A ground-state mean from energy bounds: the XY model in a field on a triangle

Each site has a spin ½ with Pauli matrices X, Y, Z, and a string is a product of these. Enclose ⟨O⟩ in any ground state, for
  (a) H = −X₁X₂ − X₁X₃ − X₂X₃ − 2Y₁Y₂ − 2Y₁Y₃ − 2Y₂Y₃ − Z₁ − Z₂ − Z₃
    O = Z₂
  (b) H = −4X₁X₂ − X₁X₃ − X₂X₃ − 3Y₁Y₂ − Y₁Y₃ − Y₂Y₃ − Z₁ − Z₂ − 5Z₃
    O = Y₁Y₂ + Y₁Y₃ + Y₂Y₃

Bounds are rounded outwards (lower ones down, upper ones up). Percentages come from the rounded numbers as printed.

(a) For an upper bound, take the state (unnormalized, with Z = 1 on ↑):
  3|↑↑↓⟩ + 3|↑↓↑⟩ + 3|↓↑↑⟩ − |↓↓↓⟩ on sites 1, 2 and 3, with ⟨Z₁⟩ = ⟨Z₂⟩ = ⟨Z₃⟩ = 2/7, ⟨X₁X₂⟩ = ⟨X₁X₃⟩ = ⟨X₂X₃⟩ = 3/7, ⟨Y₁Y₂⟩ = ⟨Y₁Y₃⟩ = ⟨Y₂Y₃⟩ = 6/7
This gives ⟨H⟩ = −3/7 − 3/7 − 3/7 − 2·(6/7) − 2·(6/7) − 2·(6/7) − 2/7 − 2/7 − 2/7 = −51/7 ≤ −7.2857.

If K = H + λO has ⟨K⟩ ≥ L in every state, then in a ground state λ⟨O⟩ is at least L minus the trial energy.

For λ = 1/2, K = −X₁X₂ − X₁X₃ − X₂X₃ − 2Y₁Y₂ − 2Y₁Y₃ − 2Y₂Y₃ − Z₁ − (1/2)Z₂ − Z₃. On any set of mutually anticommuting strings P, Σ⟨P⟩² ≤ 1, because the operator Σ⟨P⟩P has the mean Σ⟨P⟩² and squares to that same number. These inequalities can be added with weights. The weighted sets
  1 × {X₁X₃, Y₁Y₂, Z₁}
  1 × {X₂X₃, Y₁Y₃, Z₃}
  1 × {X₁X₂, Y₂Y₃, Z₂}
add up to ⟨X₁X₂⟩² + ⟨X₁X₃⟩² + ⟨X₂X₃⟩² + ⟨Y₁Y₂⟩² + ⟨Y₁Y₃⟩² + ⟨Y₂Y₃⟩² + ⟨Z₁⟩² + ⟨Z₂⟩² + ⟨Z₃⟩² ≤ 3. By Cauchy–Schwarz, with each squared coupling divided by its coefficient in that sum,
  ⟨K⟩² ≤ 3·(1 + 1 + 1 + 4 + 4 + 4 + 1 + (1/4)/1 + 1) = 207/4,
so ⟨O⟩ ≥ (−√(207/4) + 51/7)/(1/2) ≥ 0.183.

For λ = −1, K = −X₁X₂ − X₁X₃ − X₂X₃ − 2Y₁Y₂ − 2Y₁Y₃ − 2Y₂Y₃ − Z₁ − 2Z₂ − Z₃. The weighted sets
  4 × {X₁X₃, Y₁Y₂, Z₁}
  1 × {X₂X₃, Y₁Y₂, Z₂}
  4 × {X₂X₃, Y₁Y₃, Z₃}
  5 × {X₁X₂, Y₂Y₃, Z₂}
add up to 5⟨X₁X₂⟩² + 4⟨X₁X₃⟩² + 5⟨X₂X₃⟩² + 5⟨Y₁Y₂⟩² + 4⟨Y₁Y₃⟩² + 5⟨Y₂Y₃⟩² + 4⟨Z₁⟩² + 6⟨Z₂⟩² + 4⟨Z₃⟩² ≤ 14. By Cauchy–Schwarz,
  ⟨K⟩² ≤ 14·(1/5 + 1/4 + 1/5 + 4/5 + 4/4 + 4/5 + 1/4 + 4/6 + 1/4) = 371/6,
so ⟨O⟩ ≤ (√(371/6) − 51/7) ≤ 0.578.

Hence 0.183 ≤ ⟨O⟩ ≤ 0.578, which is 20% of [−1, 1]. Numerically (uncertified) ⟨O⟩ ≈ 0.297.

(b) For an upper bound, take the state:
  |↑↑↓⟩ + 4|↑↓↑⟩ + 4|↓↑↑⟩ on sites 1, 2 and 3, with ⟨Z₁⟩ = ⟨Z₂⟩ = 1/33, ⟨Z₃⟩ = 31/33, ⟨X₁X₂⟩ = ⟨Y₁Y₂⟩ = 32/33, ⟨X₁X₃⟩ = ⟨Y₁Y₃⟩ = ⟨X₂X₃⟩ = ⟨Y₂Y₃⟩ = 8/33
This gives ⟨H⟩ = −4·(32/33) − 8/33 − 8/33 − 3·(32/33) − 8/33 − 8/33 − 1/33 − 1/33 − 5·(31/33) = −413/33 ≤ −12.5151.

For λ = 1, K = −4X₁X₂ − X₁X₃ − X₂X₃ − 2Y₁Y₂ − Z₁ − Z₂ − 5Z₃. The weighted sets
  3 × {X₁X₂, Z₁}
  1 × {X₁X₂, Z₂}
  2 × {X₂X₃, Y₁Y₂, Z₂}
  4 × {X₁X₃, Z₃}
  1 × {X₂X₃, Z₃}
add up to 4⟨X₁X₂⟩² + 4⟨X₁X₃⟩² + 3⟨X₂X₃⟩² + 2⟨Y₁Y₂⟩² + 3⟨Z₁⟩² + 3⟨Z₂⟩² + 5⟨Z₃⟩² ≤ 11. By Cauchy–Schwarz,
  ⟨K⟩² ≤ 11·(16/4 + 1/4 + 1/3 + 4/2 + 1/3 + 1/3 + 25/5) = 539/4,
so ⟨O⟩ ≥ (−√(539/4) + 12.5151) ≥ 0.906.

For λ = −1, K = −4X₁X₂ − X₁X₃ − X₂X₃ − 4Y₁Y₂ − 2Y₁Y₃ − 2Y₂Y₃ − Z₁ − Z₂ − 5Z₃. The weighted sets
  6 × {X₁X₃, Y₁Y₂, Z₁}
  7 × {X₂X₃, Y₁Y₃, Z₃}
  6 × {X₁X₂, Y₂Y₃, Z₂}
  1 × {X₁X₃, Y₂Y₃, Z₃}
add up to 6⟨X₁X₂⟩² + 7⟨X₁X₃⟩² + 7⟨X₂X₃⟩² + 6⟨Y₁Y₂⟩² + 7⟨Y₁Y₃⟩² + 7⟨Y₂Y₃⟩² + 6⟨Z₁⟩² + 6⟨Z₂⟩² + 8⟨Z₃⟩² ≤ 20. By Cauchy–Schwarz,
  ⟨K⟩² ≤ 20·(16/6 + 1/7 + 1/7 + 16/6 + 4/7 + 4/7 + 1/6 + 1/6 + 25/8) = 8585/42,
so ⟨O⟩ ≤ (√(8585/42) − 12.5151) ≤ 1.782.

Hence 0.906 ≤ ⟨O⟩ ≤ 1.782, which is 15% of [−3, 3]. Numerically ⟨O⟩ ≈ 1.439.